A Delsarte–Yudin test of the axes through a regular simplex with 10 vertices as a ground state of 1/r² on ℝP⁸

N = 10 undirected axes in ℝ⁹ act as classical particles. Two at an angle θ have the distance r = sin θ. The energy E sums 1/r² over all 45 pairs, and E₀ is its minimum. The candidate is the axes through the vectors in ℝ¹⁰ with 1 entry 9 and 9 entries −1, normalized, in the hyperplane of zero sum.

Each has squared length 90. Moving j of the positive entries, in C(1, j) C(9, j) ways, lowers the dot product by 100j, so the inner product of the unit vectors is 1 − (10/9)j. For axes these inner products are squared.

With t = cos²θ, a pair has f(t) = 1/(1 − t). The zonal polynomials of ℝP⁸ are P₁ = (9t − 1)/8, P₂ = (143t² − 66t + 3)/80, P₃ = (221t³ − 195t² + 39t − 1)/64, … Decimals are calculated from unrounded values, and then rounded.
t | partners n | f | P₁ | P₂ | P₃
1/81 | 9 | 81/80 | −1/9 | 181/6561 | −4549/531441
So E/N = ½ Σ n f = 729/160. The candidate's structure factors S_k = 1 + Σ n P_k are S₁ = 0, S₂ = 910/729, S₃ = 54500/59049, so it's a 1-design. Any configuration's S_k are sums of squares, and for h = Σ c_k P_k,
2E/N = 10c₀ − h(1) + Σ n (f − h) + Σ_(k≥1) c_k S_k.
A bound needs h ≤ f and c₁, c₂, … ≥ 0.

Equality needs h to touch f at the candidate's value of t, tangentially. That takes degree 1, which the design's strength covers. At t = 1/81, f = 81/80 and f′ = 6561/6400, so the tangent is h = 891/800 + (729/800) P₁. The slack f − h = (6561/6400)(t − 1/81)²/(1 − t) is nonnegative on [0, 1).

Hence E₀/N ≥ (10c₀ − h(1))/2 = (10 × 891/800 − 81/40)/2. Both slack sums vanish exactly on the candidate, so it is a ground state, and E₀/N = 4.556250 exactly. Newton's products have no negative coefficient on P₁, P₂, …, so the proof works for every f with nonnegative derivatives: the candidate is universally optimal in Cohn and Kumar's sense.